H in a trap and in an electric field of 2.5: a moment bootstrap for the energy, and which identities to add

An electron moves at distance r from a nucleus of charge 1 fixed at the origin. A harmonic trap of frequency 1 is centred on the origin. An electric field of 2.5 is parallel to z. E is the ground-state energy. In atomic units
  H = −∇²/2 + V, with V = −1/r + 5z/2 + r²/2.
A large variational calculation gives E ≈ −2.043458 (computed). The task is to prove a lower bound without a basis set.

The configurations are |z| ≤ r. The lowest state is unique and has no nodes, so it is a function of r and z. With Δ = ∇²,
  |∇r|² = 1, |∇z|² = 1, ∇r·∇z = z/r, Δr = 2/r, Δz = 0.

Let ψ be the lowest state, ⟨X⟩ the mean of X with weight |ψ|², and g = ∇ ln ψ. For any function f, ⟨f(H − E)⟩ = 0, which after integrating by parts reads
  ⟨f|g|²/2 + f(V − E) − Δf/4⟩ = 0.
For any vector field Y, integrating by parts gives
  ⟨Y·g + div Y/2⟩ = 0,
where div(h∇v) = ∇h·∇v + hΔv. Here Y and ∇f must stay bounded near the charges, have no jumps, and grow at most like a power, so that no boundary term is left. The bootstrap keeps a few of these identities, forgets that they come from a wave function, and allows any probability distribution of the configuration and of g that satisfies them. The bound is the lowest energy of any allowed distribution. An identity that this distribution already satisfies can't improve it alone. One that it violates may not either, if other distributions tie with it. To prove a bound, add the identities with multipliers, so that f and Y become sums, and κ multiplies the virial theorem, ⟨|g|²/2 − V′/2⟩ = 0, where V′ is the derivative of V with respect to a dilation, which multiplies each term by its degree in length. Completing the square in g gives
  ⟨f(V − E) − κV′/2 − Δf/4 + div Y/2 − |Y|²/(2(f + κ))⟩ ≤ 0, provided that f ≥ 0 and f + κ ≥ 0.
So if the function in these brackets is nowhere negative with E₀ in place of E, then (E − E₀)⟨f⟩ ≥ 0, and E ≥ E₀. “Proved” means that this was verified rigorously for all configurations by Bernstein subdivision. Proved bounds are rounded down, and the gaps and their percentages come from the bounds and E as printed. Limits are for ε → 0⁺, and a vanishing probability can still add to a mean that is large there. The distributions are rounded, so they meet even the kept identities only to within about 3% of their terms.

Each round scans a list of 28 simple identities for single additions, taking each f with its matching Y. It also looks for groups, by adding all the identities up to some degree and, if they gain, dropping the least useful in turn. It sets aside additions that gain too little, are numerically doubtful, or would bring more than 6 new identities or 17 in all. Of the rest it keeps the one with the largest estimate of ln(old gap/new gap)/(n + 1), even if another has a better bound. Here n is the number of identities added, and the gap is to the computed E. Any other additions shown are picked afterwards, and only if their bounds are worse and don't nearly tie. The tests on the distributions also come afterwards, and play no part in the choice.

Start with (1) and (2):
  (1) f = 1: ⟨|g|²⟩/2 − ⟨1/r⟩ + 5⟨z⟩/2 + ⟨r²⟩/2 − E = 0.
  (2) Y = ∇r: ⟨∇r·g⟩ + ⟨1/r⟩ = 0.
With f = 1 and Y = ∇r, E ≥ −3.63 is proved, which leaves a gap of 1.6 to the computed E.
The allowed distribution with the lowest energy is about this one (computed), which no wave function has:
  probability 1 at r = 2.5, z = −2.5 (along −z), with g = −∇r
  probability 0.6ε at r = ε, z = ε (at the origin, along +z), with g = −∇r

Round 1. Some of the candidate identities, tested on this distribution with E = −3.63:
  (3) The virial theorem, from ⟨[H, G]⟩ = 0 for the generator G of dilations: ⟨|g|²⟩/2 − ⟨1/r⟩/2 − 5⟨z⟩/4 − ⟨r²⟩/2 = 0.
    Here the left side is 0.50 − 0.50 + 3.13 − 3.13 ≈ 0.00.
  (4) Y = z∇r: ⟨z∇r·g⟩ + 3⟨z/r⟩/2 = 0.
    Here the left side is 2.50 − 1.50 ≈ 1.00.
  (5) Y = ∇z: ⟨∇z·g⟩ = 0.
    Here the left side is 1.00.
  (6) Y = z∇z: ⟨z∇z·g⟩ + 1/2 = 0.
    Here the left side is −2.50 + 0.50 ≈ −2.00.
  (7) Y = r∇r: ⟨r∇r·g⟩ + 3/2 = 0.
    Here the left side is −2.50 + 1.50 ≈ −1.00.
  (8) f = r: ⟨r|g|²⟩/2 − ⟨1/r⟩/2 − 1 + 5⟨rz⟩/2 + ⟨r³⟩/2 − E⟨r⟩ = 0.
    Here the left side is 1.3 − 0.5 − 1.0 − 15.6 + 7.8 + 9.1 ≈ 1.1.
Adding identities to those kept so far would give (computed):
  (3): no gain (meaning under about 1% of what is left to gain)
  (4): E ≥ −3.55
  (5), (6) and (7): E ≥ −2.34
  (6): E ≥ −3.00
  (7) and (8): E ≥ −3.48
Keep (5), (6) and (7). Leaving one of them out would give, for example (computed):
  (5) and (7) alone: E ≥ −2.57
  (5) and (6) alone: E ≥ −2.72
With f = 1 and Y = (1.03 + 0.65r)∇r + (1.64 − 0.3z)∇z, E ≥ −2.35 is proved, which leaves a gap of 0.31.

Round 2. Some of the candidate identities:
  (9) f = r²: ⟨r²|g|²⟩/2 − 3/2 − ⟨r⟩ + 5⟨r²z⟩/2 + ⟨r⁴⟩/2 − E⟨r²⟩ = 0.
  (10) Y = r²∇r: ⟨r²∇r·g⟩ + 2⟨r⟩ = 0.
Adding identities to those kept so far would give (computed):
  (9) and (10): E ≥ −2.113
  (3): no gain
  (4): E ≥ −2.313
Keep (9) and (10). Leaving one of them out would give, for example (computed):
  (9) alone: no gain
With f = 1 + 0.08r² and Y = (1.385 − 0.2r + 0.5r²)∇r + (1.57 − 0.82z)∇z, E ≥ −2.114 is proved, which leaves a gap of 0.071.

Round 3. Some of the candidate identities:
  (11) Y = z²∇r: ⟨z²∇r·g⟩ + 2⟨z²/r⟩ = 0.
  (12) Y = rz∇r: ⟨rz∇r·g⟩ + 2⟨z⟩ = 0.
  (13) Y = r∇z: ⟨r∇z·g⟩ + ⟨z/r⟩/2 = 0.
Adding identities to those kept so far would give (computed):
  (11): no gain
  (12): no gain
  (8): E ≥ −2.103
  (3), (8) and (13): E ≥ −2.054
Keep (3), (8) and (13). Leaving one of them out would give, for example (computed):
  (3) and (8) alone: E ≥ −2.099
  (8) and (13) alone: E ≥ −2.067
With f = 1 + 1.86r + 0.06r², Y = (2.575 − 0.04r + 2.3r²)∇r + (1.22 + 5.5r − 0.103z)∇z and κ = 0.6, E ≥ −2.0545 is proved, which leaves a gap of 0.011.
One more round was tried, but did not end in a better proved bound.

With 10 identities, the gap is 0.70% of the first one.